The Hartree–Fock weight in 1,2-benzisoxazole, from energy moments

1,2-Benzisoxazole, C₇H₅NO, has the SMILES c1ccc2oncc2c1, whose order numbers its heavy atoms. It is held planar, with these (y, z) in Å: C1 (−0.49, −1.73), C2 (0.92, −1.65), C3 (1.59, −0.43), C4 (0.78, 0.71), O5 (1.19, 2.00), N6 (0.05, 2.83), C7 (−0.99, 2.04), C8 (−0.62, 0.65), C9 (−1.28, −0.59). Hydrogens lie on the outer bisectors, with C–H = 1.09 Å. Ĥ is the Coulomb Hamiltonian of 8 of its 10 valence π electrons (54 electrons in all are frozen) in 8 orbitals: π₂² π₃² π₄² π₅² of Hartree–Fock (RHF) in 6-31G, and the 4 virtual π combinations closest to the STO-3G space. Its rounded integrals define a finite-basis problem, not the continuum one. Energies are in mEh, with totals counted from E(RHF) = −397.068 Eh. The Fock levels are π₂ −510 (19% each on C1 and C9), π₃ −454 (35% on C7), π₄ −348, π₅ −343 (26% on C3), π₆ 147 (23% on N6), π₇ 216 (32% on C4), π₈ 279 (31% on C7) and π₉ 442 (20% on C8). Percentages are uncertified weights of orbitals on atoms and, below, of vectors in excitations i → a of the RHF determinant (only the largest are listed).

ψ is the lowest of 1764 ¹A′ states (in Cs), with energy E₀. Bound w = |⟨Φ|ψ⟩|², for the RHF determinant Φ, from its Lanczos coefficients a_k (diagonal) and b_k, which encode its energy moments, and a sharp floor under the second level. Bounds are rounded outwards. Widths are taken from the printed bounds; other table entries, intermediate steps and diagnostics use unrounded values.

As exceptions, (V/D)², the share of the variance and the share of the slack come from the printed numbers.

The second ¹A′ level (33% π₅ → π₆), rounded down, is β = 139. A verified Cholesky factorization of Ĥ − β plus a rank-one term proves that only ψ lies below it (this step needs the whole matrix, and is not timed below). So w is Φ's whole weight below 139. These are the heaviest excitations in ψ, each with the norm V and mean energy D of its part of ĤΦ, and the first-order weight (V/D)² (all uncertified):
excitation | coupling V | energy D | (V/D)² | weight in ψ
π₄ π₅ → π₆ π₇ | 74 | 716 | 0.011 | 0.011
π₃ π₄ → π₆ π₈ | 69 | 902 | 0.0059 | 0.011
π₅² → π₇² | 66 | 679 | 0.0094 | 0.0098
π₄² → π₆² | 55 | 607 | 0.0082 | 0.0087
π₂ π₅ → π₇ π₉ | 63 | 1187 | 0.0028 | 0.0064

Their V² make up 31% of the variance, b₁² = 263.65². With a₁ = 0, Cantelli's inequality gives w ≥ 139²/(139² + 263.65²) ≈ 0.217. Next, a₂ = 836.84, so the Ritz values are 418.42 ∓ √(418.42² + 263.65²) = −76.14 and 912.98. As E₀ is below the first, averaging (Ĥ − 912.98)² in Φ gives w ≤ (263.65² + 912.98²)/989.12² ≈ 0.924 (Gauss). For the other side, the pivots of the Lanczos matrix minus β start from d₁ = −139, with d₂ = 836.84 − 139 + 263.65²/139 = 1197.9. Closing the chain with a* = β + b₂²/d₂ = 139 + 424.95²/1197.9 = 289.7 makes β an eigenvalue, with the levels −129.7, 139 and 1117.3 (Gauss–Radau) and the lowest eigenvector (1, −0.4919, 0.4984). No spectrum with these moments has less weight below β (Chebyshev–Markov–Stieltjes), so w ≥ 1/(1 + 0.4919² + 0.4984²) ≈ 0.670.

Repeating this for 9 steps (11 ms to find a_k and b_k), the lowest levels also enclose E₀ (Lehmann, Ritz). The last column uses the uncertified w = 0.8780:
k | a_k | b_k | d_k | a* | E₀ ≥ | E₀ ≤ | w ≥ | w ≤ | width/(1 − w)
1 | 0 | 264 | −139 | −361 | −500.1 | 0 | 0.217 | 1 | 6.4
2 | 837 | 425 | 1198 | 290 | −129.7 | −76.1 | 0.670 | 0.924 | 2.1
3 | 1337 | 642 | 1047 | 532 | −98.7 | −87.1 | 0.817 | 0.894 | 0.63
4 | 1667 | 761 | 1135 | 650 | −92.7 | −89.6 | 0.858 | 0.884 | 0.21
5 | 2007 | 876 | 1357 | 705 | −91.06 | −90.27 | 0.8721 | 0.8798 | 0.063
6 | 2094 | 881 | 1390 | 698 | −90.64 | −90.43 | 0.8763 | 0.8787 | 0.020
7 | 1857 | 909 | 1159 | 852 | −90.545 | −90.479 | 0.87743 | 0.87826 | 0.0068
8 | 2055 | 981 | 1202 | 940 | −90.518 | −90.495 | 0.87777 | 0.87810 | 0.0027
9 | 2203 | 1016 | 1263 | 957 | −90.5091 | −90.5010 | 0.87790 | 0.87804 | 0.0011

At k = 3, 79% of the slack is in the lower bound, whose spectrum puts 0.11 at 139. The true second level has 6.9×10⁻⁶, and the heaviest excited levels have 0.0092 at 427 (8.6% π₂ → π₈), 0.011 at 434 (21% π₅ → π₉) and 0.015 at 446 (10% π₂ → π₇), uncertified. Lowering β to 24 or −45 would leave w ≥ 0.672 or 0.277. Knowing E₀ = −90.50 would give Eckart's w ≥ 139/229.50 ≈ 0.605, and Gordon's w ≤ 1/(1 + (90.50/263.65)²) ≈ 0.895, and then [0.841, 0.882] at k = 2, [0.8698, 0.8789] at k = 3 and [0.8759, 0.8783] at k = 4.